Onsager's bound for 46 ions in an anisotropic harmonic trap

46 classical point ions move in three dimensions: 30 of kind A (charge q = 1), 12 of kind B (charge q = 3) and 4 of kind C (charge q = 13). A pair at distance r has the energy qq′/r, and the trap gives each particle q(2x² + 3y² + 3z²)/2. Enclose the lowest energy E₀.

Bounds are rounded outwards (lower ones down, upper ones up), and the balanced spring constants down. Gaps come from the printed bounds, and shares of the gap are rounded so that they add up.

Onsager's idea is to smear each charge over a ball of radius a. By Newton's theorem that can only lower the repulsions, and it adds the self-energy 3q²/(5a). The result is a charged fluid, whose energy is convex in its density, so it can't lie below the fluid's equilibrium.

The fluid. A uniform ellipsoid with charge Q = 118 cancels the trap if its semi-axes have the product 3Q/8 = 177/4 and its depolarizing factors are 1/4, 3/8 and 3/8. The semi-axes X, Y, Z = 4.41137, 3.16716, 3.16716 balance spring constants of 1.99999, 2.99999, 2.99999, just below the true ones, which keeps the bound valid. Its energy is 0.9Q² R_F(X², Y², Z²) = 12531.6 × 0.2799597 ≈ 3508.34, with Carlson's elliptic integral.

Smearing also raises a particle's trap energy by (4/5)qa². The two costs are least at a³ = (3/8)q, when the ball has the fluid's density, and then total 0.9q²/a. The table uses the unrounded a.
kind | a | cost each | cost in all
A | 0.7211 | 1.24805 | 37.44
B | 1.04 | 7.78815 | 93.46
C | 1.6956 | 89.70246 | 358.81
Subtracting 489.71 gives E₀ ≥ 3018.63.

The best of 300 numerical descents gives 3018.63 ≤ E₀ ≤ 3022.52. Smearing adds 40.81 to each of its second moments Σqx², which the table compares with the fluid's.
axis | fluid's edge | farthest particle | fluid's moment | crystal's | smeared crystal's
x | 4.41 | 3.80 | 459.3 | 418.8 | 459.6
y | 3.17 | 2.68 | 236.7 | 196.1 | 236.9
z | 3.17 | 2.56 | 236.7 | 196.4 | 237.2

Overlapping balls account for 12.0% of the gap (uncertified, from unrounded values): 16 AA pairs within 1.44, the closest at 1.17 (0.3%); 57 AB pairs within 1.76, the closest at 1.47 (1.7%); 38 AC pairs within 2.42, the closest at 2.05 (4.0%); 10 BB pairs within 2.08, the closest at 1.73 (1.5%); 20 BC pairs within 2.74, the closest at 2.33 (3.3%) and 5 CC pairs within 3.39, the closest at 3.04 (1.2%). The rest is the smeared crystal's energy above the fluid's. Relative to the correlation energy, 485.8, by which the crystal undercuts the 3508.34 of the fluid, the gap is 0.80%. Other shapes, each at its best size, do no better:
smearing | lower bound | gap
hollow spheres | 2994.1 | 5.9%
Gaussian clouds | 3002.0 | 4.2%
balls of one radius, 1.373 | 2974.6 | 9.9%

By the virial theorem the trap holds a third of E₀, so in any ground state its energy is between 1006.21 and 1007.51.